Weighted clusters for the spin-1/2 Heisenberg model on the J₁–J₂ honeycomb lattice, J = (1, −0.6)

Spins 1/2 sit on the infinite J₁–J₂ honeycomb lattice. Its 2D cell has two sites (A1, A2), and A2(−1,0) is A2 shifted by (−1,0) cells. Each cell's nine bonds form two symmetry classes:
class 1, J₁ = 1: A1–A2, A1–A2(−1,0), A1–A2(0,−1) (first neighbours, making a connected net)
class 2, J₂ = −0.6: A1–A1(1,0), A1–A1(0,1), A1–A1(1,−1), A2–A2(1,0), A2–A2(0,1), A2–A2(1,−1) (second neighbours, making separate nets)
H = Σ J Sᵢ·Sⱼ counts each bond once, with ħ = 1. Bound the ground-state energy per site, e.

Bounds are rounded outwards (lower ones down, upper ones up). Unless stated otherwise, gaps and percentages come from the printed numbers.

Let c₁, c₂ be the means of ⟨S·S⟩ over each class. Then e = 1.5 c₁ − 1.8 c₂. Adding angular momenta shows −c₂ ≥ −1/4 on a bond and 3c₁ ≥ −5/4 on a three-arm star (A1, A2, A2(−1,0), A2(0,−1)). Multiplying by 1.8 and 0.5 and summing gives e ≥ −1.0750.

Any state bounds e from above. These repeat a unit along the given cell vectors, perhaps with commuting or disjoint gates on top, so that interval arithmetic can evaluate them on the infinite lattice.
optimized unit | repeated by | e ≤
two unentangled spins | (1,0) (0,1) | −0.825 + 10⁻⁶
two spins with 9 commuting gates exp(−iθSᶻSᶻ), one a bond, in local axes | (1,0) (0,1) | −0.9044
one 16-site cluster | (3,−2) (1,2) | −0.8907
one 16-site cluster joined by four 4-site gates | (3,−2) (1,2) | −0.9129

For Anderson's cluster bound, spread one cell's total couplings, 3 for c₁ and −3.6 for c₂, over the matching terms in a cluster, to make an operator W. Averaged over its symmetry copies, ⟨W⟩ = 2e in the ground state, so e ≥ λ/2 for its lowest eigenvalue λ. The weights can be tuned, and other terms added with weights that cancel over equivalent places, since neither changes that average. These are six of 49 clusters tried with tuned weights, each the best trade-off of bound and simplicity in its size range, except II, picked as a weaker contrast:
I, a triangle with two of its 14 neighbours: A1, A2, A1(1,0), A1(0,1), A1(1,−1)
II, a class-2 triangle with three of its 15 neighbours: A1, A1(1,0), A1(1,−1), A2, A2(0,−1), A2(1,−1)
III, a class-2 bond with six of its 13 neighbours: A1, A1(1,0), A1(0,1), A1(1,−1), A2(0,−1), A2(1,−1), A1(0,−1), A1(2,−1)
IV, a triangle with eight of its 14 neighbours: A1, A2, A1(1,0), A1(0,1), A1(1,−1), A2(0,−1), A2(1,−1), A1(0,−1), A1(2,−1), A1(1,1), A1(−1,1)
V, a class-2 bond with eleven of its 13 neighbours: A1, A1(1,0), A2, A1(0,1), A1(1,−1), A2(0,−1), A2(1,−1), A1(0,−1), A1(2,−1), A1(1,1), A1(−1,1), A1(−1,0), A1(2,0)
VI, a square with eight of its 16 neighbours and four further sites: A1, A2, A2(1,−1), A1(1,−1), A1(1,0), A2(0,−1), A1(0,−1), A2(1,0), A1(0,1), A2(−1,0), A1(2,−1), A2(1,−2), A1(2,0), A1(1,1), A2(−1,−1), A2(0,−2)

The table has certified lower bounds on e, with the number of free weights in brackets. The gap is from a row's best bound to the best trial state's energy, relative to that energy's magnitude, 0.9129.
cluster | sites | bonds by class | equal weights | tuned weights | added pair terms | added four-site terms | gap | seconds
I | 5 | 3+5 | −1.0551 | −1.0324 (3) | none free | −1.0320 (4) | 13% | <0.1
II | 6 | 6+6 | −1.1121 | none free | none free | none free | 22% | <0.1
III | 8 | 6+10 | −1.0214 | −0.9909 (7) | −0.9850 (10) | −0.9842 (54) | 7.8% | 0.2
IV | 11 | 9+16 | −0.9965 | −0.9695 (12) | −0.9646 (23) | not run | 5.7% | 0.7
V | 13 | 9+22 | −0.9949 | −0.9586 (15) | −0.9546 (34) | not run | 4.6% | 9
VI | 16 | 16+28 | −0.9914 | −0.9645 (11) | −0.9584 (25) | not run | 5.0% | 27
On V, tuned weights close 44% of the gap from −0.9949 and added pair terms 4.9%. The 5 sites of I beat the 6 of II by 0.0801.

Number the sites of V from 1 to 13. Each row's terms share its weight evenly.
for | terms | equal weight | mean in a ground state of that W | tuned weight
c₁ | 1–3, 2–3 | 2/3 | −0.367 | 0.897
c₁ | 1–6, 2–7 | 2/3 | −0.356 | 0.754
c₁ | 3–4 | 1/3 | −0.418 | 0.35
c₁ | 5–6, 5–7 | 2/3 | −0.379 | 0.42
c₁ | 6–8, 7–9 | 2/3 | −0.433 | 0.579
c₂ | 1–2 | −9/55 | 0.236 | 0.201
c₂ | 1–4, 2–4 | −18/55 | 0.240 | 0.321
c₂ | 1–5, 2–5 | −18/55 | 0.233 | 0.213
c₂ | 1–8, 2–9 | −18/55 | 0.240 | 0.298
c₂ | 1–11, 2–10 | −18/55 | 0.222 | −1.404
c₂ | 1–12, 2–13 | −18/55 | 0.223 | −1.402
c₂ | 3–6, 3–7 | −18/55 | 0.204 | −1.627
c₂ | 4–10, 4–11 | −18/55 | 0.231 | −0.026
c₂ | 5–8, 5–9 | −18/55 | 0.238 | 0.155
c₂ | 6–7 | −9/55 | 0.205 | −0.87
c₂ | 8–12, 9–13 | −18/55 | 0.226 | −0.021
c₂ | 10–13, 11–12 | −18/55 | 0.250 | 0.562
Equal weights let c₁ be −0.433 on 6–8 but −0.356 on the equivalent 1–6. Tuning gives these two terms the weights 0.29 and 0.38, and both means become −0.360 in a mixture of the tuned W's lowest states. For total Sᶻ = 1/2, 3/2, 5/2, 7/2, 9/2, W's lowest levels are −1.9174, −1.9171, −1.9170, −1.9170, −1.4697, and no other sector goes below the least of them. With these rounded weights, interval Cholesky factorization proves W ≥ −1.9174, so e ≥ −0.9587. The table's −0.9586 comes from a separate certificate, with the weights tuned to seven decimals.

That optimum still tells apart operators that the lattice makes equivalent. Added terms equalize the sets (a), (b) and (c) in turn, each the best of up to four tried, using twelve of the 19 further free weights.
set | added terms | mean just before its turn | weight
(a) | S·S on 1–7, 2–6 | −0.256 | −0.44
(a) | S·S on 3–5 | −0.266 | −0.07
(a) | S·S on 3–10, 3–11 | −0.242 | 0.46
(a) | S·S on 6–12, 7–13 | −0.248 | 0.05
(b) | S·S on 3–8, 3–9 | −0.252 | 0.1
(b) | S·S on 3–12, 3–13 | −0.236 | 0.38
(b) | S·S on 4–6, 4–7 | −0.261 | −0.29
(b) | S·S on 6–9, 7–8 | −0.258 | −0.18
(b) | S·S on 6–11, 7–10 | −0.243 | −0.01
(c) | S·S on 1–9, 2–8 | 0.230 | −0.04
(c) | S·S on 1–10, 2–11 | 0.235 | −0.03
(c) | S·S on 4–5 | 0.230 | −0.05
(c) | S·S on 4–12, 4–13 | 0.238 | 0.07
(c) | S·S on 5–12, 5–13 | 0.234 | −0.03
(c) | S·S on 8–11, 9–10 | 0.240 | 0.08
The 17 earlier weights are now 1.24, 0.24, 0.72, 0.33, 0.47, 0.19, 0.29, 0.12, 0.09, −0.02, −0.02, −3.51, 0.06, 0.11, −1.1, 0.06, 0.13. With this rounding, W ≥ −1.9100, so e ≥ −0.9550, a gain of 0.0037. With unrounded weights, the three steps bring 22%, 70% and 8% of the gain. The table's −0.9546 comes from a separate certificate, with all 34 free weights tuned to seven decimals.

The best lower bound is the table's entry for V with added pair terms, whose certificate isn't printed. So −0.9546 ≤ e ≤ −0.9129, which is 0.0879 to 0.1296 below the unentangled state's −0.825. Quantum Monte Carlo on 968 sites at temperature 1/40 gives an uncertified −0.9221 ± 0.0001, 78% of the way from the lower bound to the upper.
uncertified mean | optimum of cluster V | best trial state | difference × coefficient in e
c₁ | −0.3565 | −0.3361 | 0.0306
c₂ | 0.2332 | 0.2271 | 0.0110
The last column adds up to 0.0416, which differs from cluster V's gap of 0.0417 owing to rounding.

Retuning cluster V, without added terms, at other values of J₂ gives these bounds, beside its uncertified means:
J₂ | e ≥ | c₁ | c₂
−1.2 | −1.3880 | −0.34 | 0.24
−1 | −1.2431 | −0.35 | 0.24
−0.8 | −1.0997 | −0.35 | 0.24
−0.4 | −0.8211 | −0.37 | 0.22
−0.2 | −0.6898 | −0.38 | 0.21
0.2 | −0.4812 | −0.35 | 0.06
Used as a trial state at another J₂, the original ground state has energy e + (3c₂)(J₂ + 0.6), which can't be below that row's bound. Since e ≤ −0.9129, J₂ = −0.2 gives c₂ ≥ (−0.6898 + 0.9129)/1.2 ≥ 0.185.